Bounds on ground-state correlations in the spinless t–V model on the three-leg ladder at n = 1/2

Spinless fermions move on an infinite one-dimensional lattice with sites A, B and C in each cell. Each cell's bonds, with the far end's cell offset in brackets, are of three types:
  α (legs): A–A(1), C–C(1)
  β (legs): B–B(1)
  γ (rungs): A–B, B–C
Coordination numbers are 3 for A and C, and 4 for B.

  H = Σ_bonds [−t T_ij + V q_i q_j],

with T_ij = c†_i c_j + h.c. and q_i = n_i − ½. Here t = 1 and V = 2. There are n = 1/2 fermions per site, or 3/2 per cell, and e is the ground-state energy per site. What can be proved about ⟨q(A0) q(A1)⟩ and ⟨T(A0,A1)⟩ and about other local means, in any ground state averaged over the translations and point symmetries of H? Sites are named by position, so B1 is site B of cell 1.

Bounds and proved ranges are rounded outwards (lower ends down, upper ends up). Percentages and ratios come from the printed numbers.

Averaging also over the particle–hole symmetry changes none of the means bounded here. The state's expectation values (moments) have the given density, and obey four more kinds of constraint. Minimizing and maximizing a mean over all symmetric moments that do so is a semidefinite program, whose dual certifies the range.

Positivity: ⟨O†O⟩ ≥ 0 for every O on one bond, and for all linear combinations of the following. Operators are taken from windows: those of radius 0 to 6, counted in bonds, around the sites A0 B0 A1 B1 hold 4, 10, 16, 22, 28, 34 and 40 sites. The largest supplies c_i. That of radius 5 supplies n_i; c†_i c_j; c_i c_j; q_i c_j. Here a pair i, j is a bond. Adjoints are included. These involve 585 moments and give e ≥ −1.1813.

Energy: a ground state lies below every trial state. Uncorrelated sites, filled at random, have energy 0. A Hartree–Fock state in a doubled cell (densities that differ by up to 0.82 on equivalent sites) gives e ≤ −1.1312. Matrix-product states of bond dimension 16 and 40 give e ≤ −1.1342 and −1.1345. So the moments' energy is held below −1.1345.

Stationarity: ⟨[H, O]⟩ = 0 for every number-conserving O. A search among O of low degree gave six independent equations with no new moments, raising the bound to −1.1809.

Stability: the state is a ground state of H − μN for some chemical potential μ, so ⟨O†[H − μN, O]⟩ ≥ 0. This is imposed for linear combinations of one-site operators from the window of radius 5. Particle–hole symmetry allows μ = 0, so they may add or remove particles. For Hermitian O it is the sum rule ⟨[O, [H, O]]⟩ ≥ 0:
  O = q(A0) gives ⟨T(A0,B0)⟩ + 2⟨T(A0,A1)⟩ ≥ 0.

The table has the proved ranges as constraints are added, and then as some are weakened again.
constraints | ⟨q(A0) q(A1)⟩ | ⟨T(A0,A1)⟩ | seconds
single bonds and energy | −0.250 to 0.250 | −1.000 to 1.000 | <0.1
positivity and energy | −0.225 to −0.126 | 0.213 to 0.553 | 6
+ stationarity | −0.225 to −0.128 | 0.230 to 0.552 | 6
+ stability | −0.225 to −0.128 | 0.230 to 0.552 | 6
no energy ceiling | −0.250 to 0.007 | −0.079 to 0.642 | 6
no energy ceiling and no stability | −0.250 to 0.250 | −0.642 to 0.642 | 3
For ⟨q(A0) q(A1)⟩, stationarity narrows the range by 2.0%. With no ceiling it is 2.6 times as wide, and there stability cuts 49% of the range. For ⟨T(A0,A1)⟩, stationarity narrows the range by 5.3%. With no ceiling it is 2.2 times as wide, and there stability cuts 44% of the range.

With all constraints, the proved ranges are these, beside uncertified values.
mean | bonds apart | proved range | best trial state | mean field
⟨T(A0,A1)⟩ | 1 | 0.230 to 0.552 | 0.374 | 0.367
⟨T(B0,B1)⟩ | 1 | 0.018 to 0.501 | 0.251 | 0.245
⟨T(A0,B0)⟩ | 1 | 0.107 to 0.528 | 0.286 | 0.283
⟨q(A0) q(A1)⟩ | 1 | −0.225 to −0.128 | −0.187 | −0.188
⟨q(A0) q(B0)⟩ | 1 | −0.223 to −0.104 | −0.180 | −0.182
⟨q(B0) q(B1)⟩ | 1 | −0.228 to −0.091 | −0.183 | −0.185
⟨q(A0) q(B1)⟩ | 2 | 0.068 to 0.202 | 0.157 | 0.160
⟨q(A0) q(C0)⟩ | 2 | −0.027 to 0.211 | 0.150 | 0.154
⟨q(B0) q(B2)⟩ | 2 | −0.017 to 0.217 | 0.166 | 0.170
⟨q(A0) q(A2)⟩ | 2 | 0.011 to 0.205 | 0.151 | 0.153

The ranges exclude none of the mean-field values. The energy itself is known to 4.1% of the 1.1345 gained over the uncorrelated sites: −1.1809 ≤ e ≤ −1.1345.